Closed-walk bounds for the Kitaev model on a 1/3-depleted square lattice, K = (1, 1, 1)

Spins 1/2, with their three Pauli matrices Γ, sit on an infinite square lattice with 1/3 of its sites removed. Its 2D cell has four sites (A1, A2, B1, B2), and A2(−1,0) is A2 shifted by (−1,0) cells. Each cell's five bonds form three symmetry classes:
class 1, K₁ = 1: A1–A2, A1–A2(−1,0) (making chains)
class 2, K₂ = 1: A1–B1, A2–B2(0,−1) (making dimers)
class 3, K₃ = 1: B1–B2 (making dimers)
A site uses a different Γ for each of its bonds in H = Σ K ΓᵢΓⱼ. Bound the ground-state energy per site, e, without assuming a flux sector.

Bounds are rounded outwards (lower ones down, upper ones up). Gaps come from the printed bounds.

Kitaev's mapping turns H into free Majorana fermions with conserved bond signs uᵢⱼ = −uⱼᵢ = ±1. For the best signs, e = −⟨|ε|⟩/2, averaged over the eigenvalues ε of Mᵢⱼ = iKuᵢⱼ. Row sums show |ε| ≤ 3. The moments μₙ = ⟨εⁿ⟩ count closed walks, and odd loops cancel against their reverses. Let w₁, w₂ be the mean product of iu around these loops, from −1 (π flux) to 1:
w₁: A1–A2–A1(1,0)–B1(1,0)–B2(1,0)–A2(1,1)–A1(1,1)–A2(0,1)–B2–B1, one decagon a cell
w₂: A1–A2–A1(1,0)–A2(1,0)–A1(2,0)–B1(2,0)–B2(2,0)–A2(2,1)–A1(2,1)–A2(1,1)–A1(1,1)–A2(0,1)–B2–B1, one 14-site loop a cell
With ΣK² = 3 at A1 and 2 at B1,
  μ₂ = 5/2
  μ₄ = 21/2
  μ₆ = 52
  μ₈ = 557/2
  μ₁₀ = 3115/2 + 5w₁
  μ₁₂ = 8946 + 96w₁
  μ₁₄ = 104641/2 + 1176w₁ + 7w₂

Cauchy–Schwarz gives e ≥ −√μ₂/2 ≥ −0.7906. An even polynomial that touches t = |ε| from above at 1 and 5/2 uses more:
  1475 + 2211t² − 272t⁴ + 16t⁶ − 3430t = (t − 1)²(2t − 5)²(59 + 28t + 4t²) ≥ 0.
Averaging gives 3430⟨|ε|⟩ ≤ 9957/2 for any flux. So e ≥ −9957/13720 > −0.7258.

For a trial sector, take u = 1 along each bond as listed. Then w₁ = 1 and w₂ = 1, and this sector has μ₄ = 21/2 and μ₆ = 52. Hölder's inequality gives e ≤ −√(μ₂³/μ₄)/2 ≤ −0.6099, and polynomials under |ε| of degree 8, 12, 16, 20 and 60 give −0.6681, −0.6866, −0.6949, −0.6988 and −0.7045. An uncertified band sum is −0.7049.

Any even polynomial above |ε| on [0, 3] bounds e from below once every loop is given its worst flux. A linear program picks one of each degree, and Sturm's theorem checks it. The last two columns describe the uncertified optimum, and like the gap they use the loop relations.
degree | loop types | e ≥ | with loop relations | relative gap to −0.7045 | touches at t | w₁, w₂
2 | 0 | −0.7906 | −0.7906 | 12% | 1.6 | –
4 | 0 | −0.7544 | −0.7544 | 7.1% | 1.4, 3.0 | –
6 | 0 | −0.7229 | −0.7229 | 2.6% | 0.9, 2.3 | –
8 | 0 | −0.7182 | −0.7182 | 1.9% | 0.9, 2.2, 3.0 | –
10 | 1 | −0.7114 | −0.7114 | 0.98% | 0.7, 1.8, 2.4 | 1
12 | 1 | −0.7101 | −0.7101 | 0.79% | 0.7, 1.7, 2.4, 3.0 | 1
14 | 2 | −0.7081 | −0.7081 | 0.51% | 0.6, 1.4, 2.1, 2.5 | 1, 1
16 | 2 | −0.7076 | −0.7076 | 0.44% | 0.6, 1.4, 2.0, 2.5, 3.0 | 1, 1
18 | 4 | −0.7066 | −0.7066 | 0.30% | 0.5, 1.2, 1.8, 2.3, 2.5 | 1, 1
20 | 5 | −0.7065 | −0.7064 | 0.27% | 0.5, 1.1, 1.7, 2.2, 2.5, 3.0 | 1, 1
The 18 loop relations at degree 20 are the linear inequalities that follow when two loops' signs fix that of a third.

The best lower bound is the table's entry for degree 20 with loop relations, from a separate polynomial that isn't printed. So −0.7064 ≤ e ≤ −0.7045. At degree 20 with the loop relations, w₁ ≤ 0.38 would force e ≥ −0.7044, so over 69% of those decagons have zero flux; and w₂ ≤ 0 would force e ≥ −0.7044, so over 50% of those 14-site rings have zero flux.